Two-sided bounds on the detachment energies of HNF⁻

HNF⁻ lies in the yz plane, with z pointing from N to F and H on the +y side. It has N–H = 1.05 Å, N–F = 1.56 Å and ∠HNF = 95°. Ĥ is the Coulomb Hamiltonian of 14 electrons (4 more are frozen) in 9 orbitals: 3a′² 4a′² 5a′² 1a″² 6a′² 7a′² 2a″² of Hartree–Fock (RHF) in aug-cc-pVDZ, and the 2 virtual combinations closest to the STO-3G space. Its rounded integrals define a finite-basis problem, not the continuum one. Energies are in eV, with totals counted from E(RHF) = −154.357 Eh. The Fock levels are 3a′ −34.12 (92% on F), 4a′ −20.30 (68% on N), 5a′ −10.01 (70% on F), 1a″ −9.43 (92% on F), 6a′ −8.59 (77% on F), 7a′ −5.42 (65% on N), 2a″ −2.53 (91% on N), 8a′ 16.02 (75% on N) and 9a′ 23.06 (55% on H). Percentages are uncertified weights of orbitals on atoms and, below, of vectors in excitations i → a of the RHF determinant (only the largest are listed).

ψ is the lowest of 302 ¹A′ states (in Cs). Bound the vertical detachment energies I₁ ≤ I₂ ≤ …, counted within each symmetry, to ²A″ and ²A′ states of HNF in the same orbitals, with trial spaces of up to n + 1 holes and n particles (1h, 2h1p, …) and sharp floors under higher levels. Bounds are rounded outwards. Widths are taken from the printed bounds; other table entries, intermediate steps and diagnostics use unrounded values.

As exceptions, the intervals for I + ε and comparisons between bounds come from the printed numbers. In the tables, the Ritz value θ₁ is an upper bound, and so is rounded up.

A converged Temple bound fixes ψ's energy at −1.5115. Counted from there, Ritz values θ_j are upper bounds on I_j. Let W be the Gram matrix of their residuals, with W₁₁ = σ₁². Let β_m be level m + 1, rounded down after an untimed diagonalization and proved by a Cholesky factorization, so that I_(m+1) ≥ β_m. If θ_m < β_m, the eigenvalues of the m×m matrix θ_j δ_jk − W_jk/√((β_m − θ_j)(β_m − θ_k)) are lower bounds on I₁ to I_m (Lehmann; Temple for m = 1).

²A″ has 910 states, beginning with 88% 2a″ hole, 64% 1a″ hole, 34% 7a′ 2a″ → 8a′ and 78% 7a′ 2a″ → 8a′, and β₁ = 7.00, β₂ = 7.29 and β₃ = 8.02. The bare 2a″ hole has θ = 2.532 + 1.512, and 39% of its variance is from 2h1p terms; its largest part is 9.9% 6a′² 2a″ → 8a′². At 4h3p, θ₁ = 0.905, θ₂ = 7.017, W₁₁ = 2.122, W₂₂ = 1.052 and |W₁₂| = 0.3770. Temple gives I₁ ≥ 0.905 − 2.122/(7.00 − 0.905) ≈ 0.55. For m = 2 the diagonal is 0.905 − 2.122/6.385 = 0.57 and 7.017 − 1.052/0.273 = 3.16, and the coupling 0.3770/√(6.385×0.273) = 0.286, so I₁ ≥ 0.54 and I₂ ≥ 3.18.
space | size | ms | θ₁ | σ₁ | I₁ ≥ (m = 1) | I₁ ≥ (m = 2) | I₁ ≥ (m = 3) | I₂ without β₁
1h | 2 | 1 | 4.05 | 10.2 | −31.09 | – | – | ≤ 10.95
2h1p | 42 | 1 | 2.40 | 7.66 | −10.35 | – | – | ≤ 8.07
3h2p | 270 | 3 | 0.98 | 2.53 | −0.09 | −60.92 | −83.71 | [−0.01, 7.17]
4h3p | 670 | 21 | 0.91 | 1.46 | 0.55 | 0.54 | 0.59 | [4.61, 7.02]

²A′ has 980 states, beginning with 90% 7a′ hole, 79% 2a″² → 8a′, 66% 6a′ hole and 59% 5a′ hole, and β₁ = 5.41, β₂ = 7.17 and β₃ = 8.21. The bare 7a′ hole has θ = 5.419 + 1.512, and 46% of its variance is from 2h1p terms; its largest part is 15% 5a′ 6a′ → 8a′. At 3h2p, Temple gives I₁ ≥ 4.235 − 2.043²/(5.41 − 4.235) ≈ 0.68.
space | size | ms | θ₁ | σ₁ | I₁ ≥ (m = 1) | I₁ ≥ (m = 2) | I₁ ≥ (m = 3) | I₃ without β₂
1h | 5 | 2 | 6.94 | 9.56 | – | – | – | ≤ 11.53
2h1p | 63 | 2 | 5.34 | 6.88 | −656 | – | −454 | [−11.07, 8.13]
3h2p | 318 | 5 | 4.24 | 2.04 | 0.68 | −13.34 | −4.54 | [3.19, 7.27]
4h3p | 730 | 30 | 4.19 | 0.943 | 3.45 | 3.84 | 3.96 | [6.37, 7.19]
At 4h3p, m = 3 is 3.2 times as tight as Temple. At 3h2p, m = 2 is 4.9 times looser than Temple.

The best bounds, including those from β, compare with Koopmans' theorem (ε is the Fock level, as rounded) as follows, for the distinct tabulated levels enclosed to within 2 eV:
state | largest part | I | width/I | Koopmans' −ε | I + ε
1 ²A″ | 88% 2a″ hole | [0.59, 0.91] | 43% | 2.53 | [−1.94, −1.62]
1 ²A′ | 90% 7a′ hole | [3.96, 4.19] | 5.6% | 5.42 | [−1.46, −1.23]
2 ²A″ | 64% 1a″ hole | [7.00, 7.02] | 0.29% | 9.43 | [−2.43, −2.41]
3 ²A′ | 66% 6a′ hole | [7.17, 7.19] | 0.28% | 8.59 | [−1.42, −1.40]

So 2 ²A″ lies at least 0.15 eV below 3 ²A′, against Koopmans' order.